Delsarte–Yudin and Cohn–Woo three-point bounds for 22 axes on ℝP⁴ with the long-range repulsion −r

N = 22 undirected axes in ℝ⁵ act as classical particles. Two at an angle θ have the distance r = sin θ. The energy E sums −r over all 231 pairs, and E₀ is its minimum.

Bounds are rounded outwards (lower ones down, upper ones up). The percentages that pairs and triples leave or close come from the printed bounds.

With t = cos²θ, a pair has f(t) = −(1 − t)^(1/2). The zonal polynomials of ℝP⁴ are P₁ = (5t − 1)/4, P₂ = (21t² − 14t + 1)/8, P₃ = (429t³ − 495t² + 135t − 5)/64, P₄ = (2431t⁴ − 4004t³ + 2002t² − 308t + 7)/128, … By the addition theorem, each structure factor S_k = 1 + (1/11) Σ_pairs P_k(t) is a sum of squares. For h = Σ c_k P_k,
E = 242 c₀ − 11 h(1) + Σ_pairs (f − h) + 11 Σ_(k≥1) c_k S_k,
so E₀ ≥ 242 c₀ − 11 h(1) if h ≤ f and c₁, c₂, … ≥ 0.

Where should h touch f? The uniform moments are ⟨t^j⟩ = 1/5, 3/35, 1/21, … If S₁ to S_m vanished, a particle's 21 partners would have Σ t^j = 22⟨t^j⟩ − 1 = 17/5, 31/35, 1/21, … up to j = m. Rule m, the Gauss or Radau quadrature for these sums, puts w partners at each root t of a polynomial. As f's derivatives are nonnegative, its Hermite interpolant there is an h ≤ f. Each has c_k ≥ 0, and proves E₀ ≥ 11 Σ w f. The last column is the rule's own 1 + Σ w P_(m+1)(t), which no real configuration can make negative. All entries are calculated from the unrounded t and w.
m | polynomial | t (w) | f(t) | lower bound | S_(m+1)
1 | 105t − 17 | 0.162 (21) | −0.9155 | −211.475 | −0.88
2 | t(119t − 31) | 0 (7.95), 0.261 (13.05) | −1.000, −0.8599 | −210.8919 | 1.2
At m = 3, 147t² + 42t − 13 has a root outside (0, 1). Rule 2 has S₄ = 1.7, S₅ = 0.0092, S₆ = 1.6, S₇ = 0.97, S₈ = 0.82, and nothing negative up to k = 14, so by duality those degrees add nothing.

For an explicit h of degree 2, round the nodes to 0, 0.25, 0.25 (doubled where h is tangent). Calculated unrounded and shown to 6 decimals, f's divided differences are
order 0: −1, −0.866025, −0.866025
order 1: 0.535898, 0.57735
order 2: 0.165808
h = −1 + 0.535898t + 0.165808t(t − 0.25)
= −1 + 0.494447t + 0.165808t²
= −0.886899 + 0.483988 P₁ + 0.063165 P₂.
Here f − h = t(t − 0.25)² f⁽³⁾(ξ)/6 ≥ 0, h(1) = −0.339746 and E₀ ≥ −210.893.

Could real particles follow rule 2? Call its shells A, B. The polynomials ℓ_a = Σ ℓ_ak P_k that are 1 on shell a and 0 on the others are 0.2323 − 3.071 P₁, 0.7677 + 3.071 P₁. Sums of their products would be uniform averages, so a pair in shell c, at t, would carry 22 Σ ℓ_ak ℓ_bk P_k(t)/n_k − ℓ_a(1)δ_bc − ℓ_b(1)δ_ac triangles with the other sides a and b, where n_k = 1, 14 counts harmonics. The table uses the unrounded t and ℓ.
ab on c | Gram determinant (best signs) | count
AA on A | 1 | 3.159
AB on A | 0.739 | 3.789
BB on A | 0.479 | 9.262
AA on B | 0.739 | 2.308
AB on B | 0.479 | 5.641
BB on B | 0.484 | 6.411
The counts aren't all integers.

For three distinct particles x, y, z let u = x·y, v = x·z, p = y·z − uv and q = (1 − u²)(1 − v²). The zonal polynomials of the azimuths about x become Q₀ = 1, Q₁ = p, Q₂ = (4p² − q)/3, Q₃ = 2p³ − pq, Q₄ = (16p⁴ − 12p²q + q²)/5, Q₅ = (16p⁵ − 16p³q + 3pq²)/3, … Averaged over triples, for i, j of the parity of k, M_k[i, j] = 20⟨u^i v^j Q_k⟩ + ⟨u^(i+j) (1 − u²)^k⟩ is positive semidefinite, by the same addition theorem, and the Gram determinant requires q ≥ p². A semidefinite program adds this up to total degree D, and interval arithmetic verifies its bound.
D | moments | nearest shells t (w) with w > 0.06, uncertified | lower bound | seconds
8 | 14 | 0 (7.9), 0.26 (13.1) | no gain | 0.2
12 | 33 | 0 (7.6), 0.09 (0.8), 0.26 (12.6), 0.39 (0.1) | −210.8889 | 0.4
16 | 63 | 0.001 (7.2), 0.07 (1.3), 0.27 (12.5) | −210.8872 | 1.1
20 | 107 | 0.002 (7.7), 0.15 (1.4), 0.26 (11.5), 0.34 (0.4) | −210.8862 | 4.2
24 | 168 | 0.004 (7.9), 0.26 (13.1) | no gain | 46
At D = 24 the partners aren't all resolved into sharp shells. Each t is a group's mean, and the rms spread about the means is 0.03.

The best of 1000 numerical descents has, numerically, 3 kinds of site (12 + 6 + 4), with t from 0.0001 to 0.348. Its verified energy gives −210.8862 ≤ E₀ ≤ −210.8644. Random positions average −204.105, so the correlation energy (the amount that the upper bound saves) is 6.759. Pairs alone leave 0.41% of the correlation energy. Triples close 0% of that at D = 8, 10.9% at D = 12, 17.1% at D = 16, 20.7% at D = 20 and 20.7% at D = 24, leaving 0.32%.

At D = 16 the gain over pairs (uncertified) falls to 90% without q ≥ p², 38% without M₁, 1% without M₂, 52% without M₃, 88% without M₄ and 73% without M₅. It stays above 95% without M₀. These tests don't cover the other constraints. At D = 20, S₁ to S₄ are 0, 0.00015, 1.3, 1.7 in the relaxed optimum (where 0 means under 10⁻⁴) and 8.7×10⁻⁷, 0.0016, 1.4, 1.3 in the trial. On the trial, the certificate's slack comes from M₅ (42%), penalized triangles (30%), M₇ (16%), M₃ (6%) and smaller terms (6%). No pair's slack can exceed the gap, so interval bounds on it show that a ground state has every r ≥ 0.15.